An SU(N) antiferromagnet on a graph of nine sites and 14 bonds

Each site has one of N colours A, B, …, and Pᵢⱼ swaps two sites. Enclose the lowest eigenvalue E₀ of
  (a) H = 4P₁₂ + P₂₃ + 4P₂₄ + P₂₅ + 2P₂₆ + 2P₃₅ + 4P₄₅ + 4P₄₆ + 4P₄₇ + 4P₅₇ + P₆₇ + 4P₆₈ + P₆₉ + 2P₇₉, with N = 3
  (b) H = 2P₁₂ + 2P₂₃ + 2P₂₄ + 4P₂₅ + 2P₂₆ + 4P₃₅ + 2P₄₅ + 2P₄₆ + 2P₄₇ + P₅₇ + 4P₆₇ + 2P₆₈ + 2P₆₉ + 4P₇₉, with N = 3
  (c) H = P₁₂ + P₂₃ + 3P₂₄ + 3P₂₅ + P₂₆ + P₃₅ + P₄₅ + 3P₄₆ + P₄₇ + 3P₅₇ + 3P₆₇ + P₆₈ + P₆₉ + P₇₉, with N = 4
  (d) H = P₁₂ + 2P₂₃ + 2P₂₄ + P₂₅ + P₂₆ + P₃₅ + 4P₄₅ + 2P₄₆ + 4P₄₇ + P₅₇ + P₆₇ + P₆₈ + 2P₆₉ + P₇₉, with N = 4

Bounds are rounded outwards (lower ones down, upper ones up). Percentages come from the rounded numbers as printed.

(a) Each swap is ±1, so E₀ ≥ −38. A group of sites is classified by Young diagrams of at most N rows, written by their row lengths. The sum of the swaps of a new site with the group equals the content of the new box, its column minus its row (Jucys and Murphy). Too few colours forbid the lowest contents. Split H into the left sides of
  P₁₂ + P₂₃ + P₂₄ ≥ −2: site 2's box has content at least 1 − N = −2
  P₁₂ + P₂₄ + P₂₅ ≥ −2: site 2's box has content at least −2
  2(P₂₄ + P₄₅ + P₄₆ + P₄₇) ≥ −4: site 4's box has content at least −2
  2(P₃₅ + P₄₅ + P₅₇) ≥ −4: site 5's box has content at least −2
  P₂₆ + P₄₆ + P₆₈ ≥ −2: site 6's box has content at least −2
  P₂₆ + P₄₆ + P₆₇ + P₆₈ + P₆₉ ≥ −2: site 6's box has content at least −2
  2(P₄₇ + P₅₇ + P₇₉) ≥ −4: site 7's box has content at least −2
  2P₁₂ + 2P₆₈ ≥ −4
The shared terms add up: 2 + 1 + 1 = 4 for P₁₂, P₆₈, P₄₆; 1 + 1 + 2 = 4 for P₂₄; 2 + 2 = 4 for P₄₅, P₄₇, P₅₇; 1 + 1 = 2 for P₂₆. So E₀ ≥ −24.

For an upper bound, take the antisymmetric states of colours ABC on sites 1, 2 and 3; ABC on sites 4, 5 and 7; ABC on sites 6, 8 and 9. A swap is −1 within a group, and between groups its mean is the chance that the two colours agree. So ⟨H⟩ = 4·(−1) − 1 + 4·(1/3) + 1/3 + 2·(1/3) + 2·(1/3) + 4·(−1) + 4·(1/3) + 4·(−1) + 4·(−1) + 1/3 + 4·(−1) − 1 + 2·(1/3) = −50/3 ≤ −16.6666.

Hence −24 ≤ E₀ ≤ −16.6666, a gap of 25% of the trial energy's depth below the spectrum's mean (at 38/3).

(b) Each swap is ±1, so E₀ ≥ −35. Split H into the left sides of
  2(P₁₂ + P₂₃ + P₂₄ + P₂₅) ≥ −4: site 2's box has content at least −2
  2(P₂₅ + P₃₅ + P₄₅) ≥ −4: site 5's box has content at least −2
  2(P₂₆ + P₄₆ + P₆₇ + P₆₈ + P₆₉) ≥ −4: site 6's box has content at least −2
  P₄₇ + P₆₇ + P₇₉ ≥ −2: site 7's box has content at least −2
  P₄₇ + P₅₇ + P₆₇ + P₇₉ ≥ −2: site 7's box has content at least −2
  2P₃₅ + 2P₇₉ ≥ −4
Here 2 + 2 = 4 for P₃₅, P₂₅; 2 + 1 + 1 = 4 for P₇₉, P₆₇; 1 + 1 = 2 for P₄₇. So E₀ ≥ −20.

For an upper bound, take the antisymmetric states of colours A on site 1; ABC on sites 2, 3 and 5; AB on sites 4 and 8; ABC on sites 6, 7 and 9. So ⟨H⟩ = 2·(1/3) + 2·(−1) + 2·(1/3) + 4·(−1) + 2·(1/3) + 4·(−1) + 2·(1/3) + 2·(1/3) + 2·(1/3) + 1/3 + 4·(−1) + 2·(1/3) + 2·(−1) + 4·(−1) = −15.

Hence −20 ≤ E₀ ≤ −15, a gap of 19% of the trial energy's depth below the spectrum's mean (at 35/3).

(c) Each swap is ±1, so E₀ ≥ −24. The swaps of two new sites with a group add up to their two contents minus their own swap, which must be 1 if their boxes share a row and −1 if they share a column. Split H into the left sides of
  P₂₄ + P₂₅ + P₂₆ + P₄₇ + P₅₇ + P₆₇ ≥ −4: adding 2 and 7 to {4, 5, 6} gives at least 1 − 3 − 1 from (1, 1, 1), −2 − 3 + 1 from (2, 1), −1 + 0 − 1 from (3)
  P₁₂ + P₂₃ + P₂₄ + P₂₅ ≥ −3: site 2's box has content at least −3
  P₂₅ + P₃₅ + P₄₅ + P₅₇ ≥ −3: site 5's box has content at least −3
  P₄₆ + P₆₇ + P₆₈ + P₆₉ ≥ −3: site 6's box has content at least −3
  P₂₄ + 2P₄₆ + P₅₇ + P₆₇ + P₇₉ ≥ −6
Here 1 + 1 + 1 = 3 for P₂₄, P₅₇, P₆₇, P₂₅; 2 + 1 = 3 for P₄₆. So E₀ ≥ −19.

For an upper bound, take the antisymmetric states of colours ABCD on sites 1, 2, 3 and 5; ABCD on sites 4, 6, 7 and 9; C on site 8. So ⟨H⟩ = −1 − 1 + 3·(1/4) + 3·(−1) + 1/4 − 1 + 1/4 + 3·(−1) − 1 + 3·(1/4) + 3·(−1) + 1/4 − 1 − 1 = −51/4 = −12.75.

Hence −19 ≤ E₀ ≤ −12.75, a gap of 33% of the trial energy's depth below the spectrum's mean (at 6).

(d) Each swap is ±1, so E₀ ≥ −24. Split H into the left sides of
  (1/2)(P₁₂ + P₂₃ + P₂₄ + P₂₅ + P₂₆) ≥ −3/2: site 2's box has content at least −3
  (3/2)(P₂₄ + P₄₅ + P₄₆ + P₄₇) ≥ −9/2: site 4's box has content at least −3
  (1/2)(P₂₅ + P₃₅ + P₄₅ + P₅₇) ≥ −3/2: site 5's box has content at least −3
  (1/2)(P₂₆ + P₄₆ + P₆₇ + P₆₈ + P₆₉) ≥ −3/2: site 6's box has content at least −3
  (1/2)(P₄₇ + P₅₇ + P₆₇ + P₇₉) ≥ −3/2: site 7's box has content at least −3
  (1/2)P₁₂ + (3/2)P₂₃ + (1/2)P₃₅ + 2P₄₅ + 2P₄₇ + (1/2)P₆₈ + (3/2)P₆₉ + (1/2)P₇₉ ≥ −9
Here 1/2 + 1/2 = 1 for P₁₂, P₃₅, P₆₈, P₇₉, P₂₅, P₂₆, P₅₇, P₆₇; 3/2 + 1/2 = 2 for P₂₃, P₆₉, P₄₆; 2 + 3/2 + 1/2 = 4 for P₄₅, P₄₇; 1/2 + 3/2 = 2 for P₂₄. So E₀ ≥ −39/2 = −19.5.

For an upper bound, take the antisymmetric states of colours ABC on sites 1, 2 and 3; ABD on sites 4, 5 and 7; ACD on sites 6, 8 and 9. So ⟨H⟩ = −1 + 2·(−1) + 2·(2/9) + 2/9 + 2/9 + 2/9 + 4·(−1) + 2·(2/9) + 4·(−1) − 1 + 2/9 − 1 + 2·(−1) + 2/9 = −13.

Hence −19.5 ≤ E₀ ≤ −13, a gap of 34% of the trial energy's depth below the spectrum's mean (at 6).